A lower bound worked in full for HNCHCHO with C2–O at 2.4 Å, (4e, 4o)

The model geometry is planar Cs, with these bond lengths in Å: C1–N 1.26; C1–C2 1.49; C2–O 1.20; N–H1 1.02; C1–H2 1.09; C2–H3 1.11. Angles: N–C1–C2 126°, O–C2–C1 125°, H2–C1–C2 116°, H3–C2–C1 113°, H1–N–C1 115°. Dihedrals: N–C1–C2–O 180°, H1–N–C1–C2 0°. From there C2–O is set to 2.4 Å, the pieces moving rigidly. H is the Coulomb Hamiltonian of 4 electrons in the 4 natural orbitals of a ¹A′ CASSCF/cc-pVDZ solution, with 13 inner orbitals (12 a′, 1 a″) kept full.

Orbitals (Cs labels; main atomic weights):
1 (a′): σ(C2–O); O 2p 55%, C2 2p 34%
2 (a″): π(C2–O); O 2p 53%, C2 2p 42%
3 (a″): π*(C2–O); C2 2p 47%, O 2p 47%
4 (a′): σ*(C2–O); O 2p 45%, C2 2p 38%

With E_pq = Σ_σ a†_pσ a_qσ, and leaving out the constant energy of the nuclei and inner orbitals, H = Σ h_pq E_pq + ½ Σ (pq|rs)(E_pq E_rs − δ_qr E_ps). The integrals below, rounded to whole millihartrees (mEh), define this finite model, whose lower bounds say nothing about the continuum. Those not related to them by permutation symmetry are zero.
h₁₁ = −1745, h₂₂ = −1583, h₃₃ = −1537, h₄₄ = −1625, h₁₄ = −195, h₂₃ = −296
(11|11) = 492, (22|22) = 435, (33|33) = 437, (44|44) = 517, (11|22) = 421, (11|33) = 418, (11|44) = 499, (22|33) = 435, (22|44) = 433, (33|44) = 433
(12|12) = 22, (13|13) = 19, (14|14) = 230, (23|23) = 233, (24|24) = 22, (34|34) = 24
(11|14) = 61, (11|23) = 83, (12|13) = 1, (12|34) = 22, (13|24) = 20, (13|34) = −1, (14|22) = 61, (14|23) = 194, (14|33) = 47, (14|44) = 48, (22|23) = 89, (23|33) = 71, (23|44) = 69, (24|34) = −1

Enclose its lowest singlet energy E by a trial state and a certificate short enough to check.

Energy bounds are rounded outwards (lower ones down, upper ones up), and floors on eigenvalues and the certificate's constant are rounded down. Gaps come from the printed energies.

The determinant Φ with occupations |2200⟩ has E₀ = 2h₁₁ + 2h₂₂ + (11|11) + (22|22) + 4(11|22) − 2(12|12) = −4089. These orthogonal functions have its spin:
E₃₂²Φ/2, with coupling to Φ (23|23) = 233, lies −2h₂₂ + 2h₃₃ − (22|22) + (33|33) − 4(11|22) + 4(11|33) + 2(12|12) − 2(13|13) = 88 above it
E₄₁²Φ/2, with coupling to Φ (14|14) = 230, lies −2h₁₁ + 2h₄₄ − (11|11) + (44|44) − 4(11|22) + 4(22|44) + 2(12|12) − 2(24|24) = 313 above it
E₃₁²E₄₂²Φ/4, with coupling to Φ 0
E₃₁E₄₂Φ, with squared norm 4 and coupling to Φ 4(13|24) − 2(14|23) = −308
On Φ and these, H − E₀ has the lower triangle [0; 233, 88; 230, 0, 313; 0, 230, 233, 403; −308, −432, −432, −308, 98]. The coefficients 1, −1.01, −0.65, 0.45, −0.2 give E ≤ −4089 − 915.7042/2.8051 ≤ −4415.44. Full CI, which is numerically exact, gives E ≤ −4434.004, so the correlation energy E₀ − E is 345.004 mEh.

On 4 electrons, H is a sum over pairs of K = (h + h′)/3 + v, where h and h′ act on the pair's two electrons and v is their repulsion. A singlet has on average 3 singlet and 3 triplet pairs. Each costs at least K's lowest eigenvalue for its spin (the D condition). The normalized pair 11 has 2×(−1745)/3 + 492 = −671.3, and 12 has (−1745 − 1583)/3 + 421 ± 22. Here are K's blocks, as rounded lower triangles, each with a floor on its eigenvalues that was proved by exact elimination.
Singlet 11, 14, 22, 23, 33, 44: [−671.3; −5.7, −394.3; 22.0, 0, −620.3; 1.4, 42.0, −13.7, −372.0; 19.0, −1.4, 233.0, −39.1, −587.7; 230.0, −24.0, 22.0, −1.4, 24.0, −566.3] ≥ −855.4
Singlet 12, 13, 24, 34: [−666.3; −14.7, −657.0; −4.0, 216.0, −614.3; 214.0, −19.0, −30.7, −597.0] ≥ −861.5
Triplet 12, 13, 24, 34: [−710.3; −16.7, −695.0; 4.0, −172.0, −658.3; −174.0, 17.0, −28.7, −645.0] ≥ −864.3
Triplet 14, 23: [−854.3; 2.0, −838.0] ≥ −854.6
So E ≥ −3×861.5 − 3×864.3 = −5177.4, a gap of 215% of the correlation energy.

Holes give the Q condition. The full shell has the Fock elements F₁₁ = −1745 + 492 + 2×421 − 22 + 2×418 − 19 + 2×499 − 230 = 1152, F₂₂ = −1583 + 435 + 2×421 − 22 + 2×435 − 233 + 2×433 − 22 = 1153, F₃₃ = −1537 + 437 + 2×418 − 19 + 2×435 − 233 + 2×433 − 24 = 1196, F₄₄ = −1625 + 517 + 2×499 − 230 + 2×433 − 22 + 2×433 − 24 = 1346, F₁₄ = 131 and F₂₃ = 168, and the energy tr(h + F) = −1643. Its 4 holes have −F for h and the same repulsion, and form 3 singlet and 3 triplet pairs.
Singlet 11, 14, 22, 23, 33, 44: [−276.0; 24.5, −103.7; 22.0, 0, −333.7; 1.4, 42.0, 46.7, −115.0; 19.0, −1.4, 233.0, 21.2, −360.3; 230.0, 6.1, 22.0, −1.4, 24.0, −380.3] ≥ −581.4
Singlet 12, 13, 24, 34: [−325.3; 28.0, −345.7; 17.3, 216.0, −378.0; 214.0, 2.3, 12.0, −390.3] ≥ −586.4
Triplet 12, 13, 24, 34: [−369.3; 26.0, −383.7; −17.3, −172.0, −422.0; −174.0, −4.3, 14.0, −438.3] ≥ −587.8
Triplet 14, 23: [−563.7; 2.0, −581.0] ≥ −581.3
So E ≥ −1643 − 3×586.4 − 3×587.8 = −5165.6, a gap of 212%.

Subtracting squares first does better. Let γ_pq = ⟨E_pq⟩ and Γ_pq,rs = Σ_στ ⟨a†_pσ a†_qτ a_sτ a_rσ⟩ = Γ_qp,sr = Γ_rs,pq in a real state, so that ⟨H⟩ = Σ h_pq γ_pq + ½ Σ (pr|qs) Γ_pq,rs. ‖B‖² is ⟨B†B⟩ summed over any spin components, and P†_pq = a†_p↑a†_q↓ + a†_q↑a†_p↓ (one term if p = q).
s₁ = ‖E₁₄ + 0.72E₃₂ + 0.69E₂₃ + 0.58E₄₁‖² = 0.3364γ₁₁ + 0.5184γ₂₂ + 0.4761γ₃₃ + γ₄₄ + 1.3364Γ₁₄,₄₁ + 0.9945Γ₂₃,₃₂ + 1.16Γ₁₁,₄₄ + 2.2404Γ₁₂,₄₃ + 2.2152Γ₁₃,₄₂ + 0.9936Γ₂₂,₃₃
s₂ = ‖P†₂₃ + 0.74P†₂₂ + 0.67P†₃₃‖² = 2.9965 − 1.5476γ₂₂ − 1.4489γ₃₃ − 2.82γ₂₃ + 0.2738Γ₂₂,₂₂ + Γ₂₃,₂₃ + Γ₂₃,₃₂ + 0.22445Γ₃₃,₃₃ + 1.48Γ₂₂,₂₃ + 0.4958Γ₂₂,₃₃ + 1.34Γ₂₃,₃₃
s₃ = ‖E₁₃ + 0.97E₄₃ + 0.55E₄₂ + 0.5E₁₂‖² = 0.5525γ₂₂ + 1.9409γ₃₃ + 2.067γ₂₃ + 0.25Γ₁₂,₂₁ + Γ₁₃,₃₁ + 0.3025Γ₂₄,₄₂ + 0.9409Γ₃₄,₄₃ + 0.55Γ₁₂,₂₄ + Γ₁₂,₃₁ + 1.1Γ₁₂,₃₄ + 0.97Γ₁₃,₂₄ + 1.94Γ₁₃,₃₄ + 1.067Γ₂₄,₄₃
s₄ = ‖E₁₂ + 0.8E₄₃ + 0.72E₂₁‖² = 0.5184γ₁₁ + γ₂₂ + 0.64γ₃₃ + 1.5184Γ₁₂,₂₁ + 0.64Γ₃₄,₄₃ + 1.44Γ₁₁,₂₂ + 1.6Γ₁₃,₂₄ + 1.152Γ₁₄,₂₃

In ⟨H⟩ − 163.2s₁ − 23.8s₂ − 14s₃ − 7.4s₄, these coefficients change:
constant: −2.9965×23.8 ≥ −71.32
γ₁₁: −1745 − 0.3364×163.2 − 0.5184×7.4 ≈ −1803.74
γ₂₂: −1583 − 0.5184×163.2 + 1.5476×23.8 − 0.5525×14 − 7.4 ≈ −1645.91
γ₃₃: −1537 − 0.4761×163.2 + 1.4489×23.8 − 1.9409×14 − 0.64×7.4 ≈ −1612.12
γ₄₄: −1625 − 163.2 = −1788.2
γ₂₃: −592 + 2.82×23.8 − 2.067×14 ≈ −553.82
Γ₁₂,₂₁: 22 − 0.25×14 − 1.5184×7.4 ≈ 7.26
Γ₁₃,₃₁: 19 − 14 = 5
Γ₁₄,₄₁: 230 − 1.3364×163.2 ≈ 11.9
Γ₂₂,₂₂: 217.5 − 0.2738×23.8 ≈ 210.98
Γ₂₃,₂₃: 435 − 23.8 = 411.2
Γ₂₃,₃₂: 233 − 0.9945×163.2 − 23.8 ≈ 46.9
Γ₂₄,₄₂: 22 − 0.3025×14 ≈ 17.77
Γ₃₃,₃₃: 218.5 − 0.22445×23.8 ≈ 213.16
Γ₃₄,₄₃: 24 − 0.9409×14 − 0.64×7.4 ≈ 6.09
Γ₁₁,₂₂: 22 − 1.44×7.4 ≈ 11.34
Γ₁₁,₄₄: 230 − 1.16×163.2 ≈ 40.69
Γ₁₂,₂₄: −0.55×14 = −7.7
Γ₁₂,₃₁: 2 − 14 = −12
Γ₁₂,₃₄: 40 − 1.1×14 = 24.6
Γ₁₂,₄₃: 388 − 2.2404×163.2 ≈ 22.37
Γ₁₃,₂₄: 44 − 0.97×14 − 1.6×7.4 = 18.58
Γ₁₃,₃₄: −2 − 1.94×14 = −29.16
Γ₁₃,₄₂: 388 − 2.2152×163.2 ≈ 26.48
Γ₁₄,₂₃: 44 − 1.152×7.4 ≈ 35.48
Γ₂₂,₂₃: 178 − 1.48×23.8 ≈ 142.78
Γ₂₂,₃₃: 233 − 0.9936×163.2 − 0.4958×23.8 ≈ 59.04
Γ₂₃,₃₃: 142 − 1.34×23.8 ≈ 110.11
Γ₂₄,₄₃: −2 − 1.067×14 ≈ −16.94
Sharing each, unrounded, among its equal moments gives new integrals, and a new K.
Singlet 11, 14, 22, 23, 33, 44: [−710.49; −5.66, −686.41; 11.34, 0, −675.30; 1.41, 37.74, −29.58, −627.91; 19.00, −1.41, 59.04, −52.68, −648.43; 40.69, −24.04, 22.00, −1.41, 24.00, −675.13] ≥ −739.83
Singlet 12, 13, 24, 34: [−721.62; −15.30, −715.62; −7.85, 22.53, −693.94; 23.48, −32.58, −31.77, −694.35] ≥ −739.83
Triplet 12, 13, 24, 34: [−736.14; −3.30, −725.62; 0.15, −3.95, −729.47; 1.12, 3.42, −14.83, −706.53] ≥ −737.24
Triplet 14, 23: [−710.21; −2.26, −721.71] ≥ −722.14
So E ≥ −71.32 − 3×739.83 − 3×737.24 = −4502.53, a gap of 20%, and with the short trial state −4502.53 ≤ E ≤ −4415.44.

What each square buys, with the weights optimized afresh each time:
square | E ≥ with those up to it | E ≥ with all but it
s₁ | −4551.0 | −5160
s₂ | −4533.8 | −4550.0
s₃ | −4515.8 | −4526.4
s₄ | −4501.8 | −4515.8

A semidefinite program over all squares of aa, a†a† and a†a (DQG) certifies −4439.23 (a gap of 1.5%, in 0.04 s). Adding T1 and T2′, the sums of two squares of cubic operators whose three-electron terms cancel, gives −4434.583 (a gap of 0.17%, in 0.09 s).